The scattering length of the tail 1/r⁶ + 1/r⁷ outside a hard core in the s wave, bounded by its Born series

In the continuum in three dimensions, H = −∇² + g v(r) (ħ = 1, mass ½), with v(r) = 1/r⁶ + 1/r⁷ outside a hard core at r = 1, where the wavefunction vanishes. At zero energy and ℓ = 0 the radial function R approaches 1 − a/r. How tightly do N Born terms confine a at g = 500 and g = −17, and what changes with ℓ = 1?

Bounds are rounded outwards (lower ones down, upper ones up), as is the limit on the eigenvalues x, but coefficients in formulas go to the nearest. Percentages, except shares of μ, come from the printed numbers.

Expand r R = Σ(−g)ⁿfₙ from the free solution f₀ = r − 1. Later orders are bounded and solve −fₙ₊₁″ = v fₙ with fₙ₊₁(1) = 0. Then a = 1 + m₀g − m₁g² + m₂g³ − …, with mₙ = fₙ₊₁(∞).

v f₀ = 1/r⁵ − 1/r⁷
f₁ = 1/20 − 1/(12r³) + 1/(30r⁵)
m₀ = 1/20 = 0.05
v f₁ = 1/(20r⁶) + 1/(20r⁷) − 1/(12r⁹) − 1/(12r¹⁰) + 1/(30r¹¹) + 1/(30r¹²)
f₂ = 73/33264 − 1/(400r⁴) − 1/(600r⁵) + 1/(672r⁷) + 1/(864r⁸) − 1/(2700r⁹) − 1/(3300r¹⁰)
m₁ = 73/33264 ≈ 0.002194565
v f₂ = 73/(33264r⁶) + 73/(33264r⁷) − 1/(400r¹⁰) − 1/(240r¹¹) − 1/(600r¹²) + 1/(672r¹³) + 1/(378r¹⁴) + 17/(21600r¹⁵) − 1/(1485r¹⁶) − 1/(3300r¹⁷)
f₃ = 24821/216216000 − 73/(665280r⁴) − 73/(997920r⁵) + 1/(28800r⁸) + 1/(21600r⁹) + 1/(66000r¹⁰) − 1/(88704r¹¹) − 1/(58968r¹²) − 17/(3931200r¹³) + 1/(311850r¹⁴) + 1/(792000r¹⁵)
m₂ = 24821/216216000 ≈ 0.0001147972
m₃ ≈ 6.160066×10⁻⁶, m₄ ≈ 3.321724×10⁻⁷, m₅ ≈ 1.793022×10⁻⁸, m₆ ≈ 9.680628×10⁻¹⁰

These are moments of a positive measure μ on the eigenvalues x of the Birman–Schwinger kernel K = √v (−∇²)⁻¹ √v, and a − 1 = ∫ g dμ/(1 + gx). Here Tr K = 1/12 ≈ 0.083333 and Tr K² = 23/7425 ≈ 0.0030976, which exceeds each x², so 0 < x < 1/17.9. For g > −17.9, Jensen's inequality for dμ shows that 1 + (g/20)/(1 + 365g/8316) is below a for repulsion and above it for attraction. For x dμ it gives a ≤ 1 + g/20 − (73g²/33264)/(1 + 24821g/474500). For (1 − 17.9x)dμ, whose mean is (m₁ − 17.9m₂)/(m₀ − 17.9m₁) ≈ 0.0130345, it gives a ≥ 1 + 0.0139788g/(1 + 0.0130345g) + 0.0360212g/(1 + 10g/179). With m₀m₂ − m₁² ≈ 9.2375×10⁻⁷, m₀m₃ − m₁m₂ ≈ 5.6073×10⁻⁸ and m₁m₃ − m₂² ≈ 3.4026×10⁻¹⁰, the two-point Gauss rule sharpens the first formula to 1 + (g/20 + 0.000840536g²)/(1 + 0.0607020g + 0.000368345g²). Decimals are shown rounded, while these formulas, the Born sums and the bounds use unrounded ones. The tables use such rules for N moments, fixing nodes at the ends of the range as needed (Radau, Lobatto), and gaps are relative to a − 1 as found by direct integration.

At g = 500 the series diverges, its radius being below m₀/m₁ ≈ 22.78:
N | Born sum | lower | upper | gap
1 | 26.00 | 1.86 | 26.0 | 1030%
2 | −522.6 | 2.08 | 7.04 | 212%
3 | 13830 | 2.55 | 5.80 | 139%
4 | −371200 | 2.90 | 5.08 | 93%
5 | 1.001×10⁷ | 2.94 | 3.70 | 32%
6 | −2.702×10⁸ | 3.256 | 3.66 | 17%
7 | 7.293×10⁹ | 3.263 | 3.384 | 5.2%
Direct integration (uncertified) gives 3.343, so the upper bound has 80% of the slack at N = 4.

At g = −17 the sector has no bound state, since 17 < 17.9:
N | Born sum | lower | upper | gap
1 | 0.1500 | −15.91 | 0.15 | 193%
2 | −0.4842 | −12.47 | −2.34 | 122%
3 | −1.048 | −11.49 | −5.57 | 71%
4 | −1.563 | −10.77 | −7.14 | 44%
5 | −2.034 | −8.81 | −7.294 | 18%
6 | −2.467 | −7.48 | −7.30492 | 2.1%
7 | −2.864 | −7.3116 | −7.305268 | 0.076%
Direct integration (uncertified) gives −7.305280, so the four-term sum misses by 69% and the Gauss rule by 2.0%.

With ℓ = 1, R approaches r − a/r², r²R = Σ(−g)ⁿfₙ, f₀ = r³ − 1 and −fₙ₊₁″ + 2fₙ₊₁′/r = v fₙ with fₙ₊₁(1) = 0:
v f₀ = 1/r³ + 1/r⁴ − 1/r⁶ − 1/r⁷
f₁ = 81/280 − 1/(4r) − 1/(10r²) + 1/(28r⁴) + 1/(40r⁵)
m₀ = 81/280 ≈ 0.2892857
v f₁ = 81/(280r⁶) + 11/(280r⁷) − 7/(20r⁸) − 1/(10r⁹) + 1/(28r¹⁰) + 17/(280r¹¹) + 1/(40r¹²)
f₂ = 1381547/302702400 − 81/(7840r⁴) − 11/(11200r⁵) + 7/(1080r⁶) + 1/(700r⁷) − 1/(2464r⁸) − 17/(30240r⁹) − 1/(5200r¹⁰)
m₁ = 1381547/302702400 ≈ 0.004564044
m₂ ≈ 0.0001457527, m₃ ≈ 5.030214×10⁻⁶
Now Tr K = 17/280 ≈ 0.060714 and Tr K² = 82673/60540480 ≈ 0.0013656, so 0 < x < 1/27. For g > −27, 1 + 0.184965g/(1 + 0.00378618g) + 0.104321g/(1 + g/27) ≤ a ≤ 1 + 81g/280 − 0.00456404g²/(1 + 0.0319350g). At g = 500 that is 35.6 ≤ a ≤ 78.4, around the integrated 57.2, a gap of 76% instead of 139%. The Gauss rule 1 + (81g/280 + 0.00614768g²)/(1 + 0.0370282g + 0.0000803546g²) gives a ≥ 43.4. Numerically, the largest x is 1/28.35 instead of 1/18.52, and its share of μ 39% instead of 78%.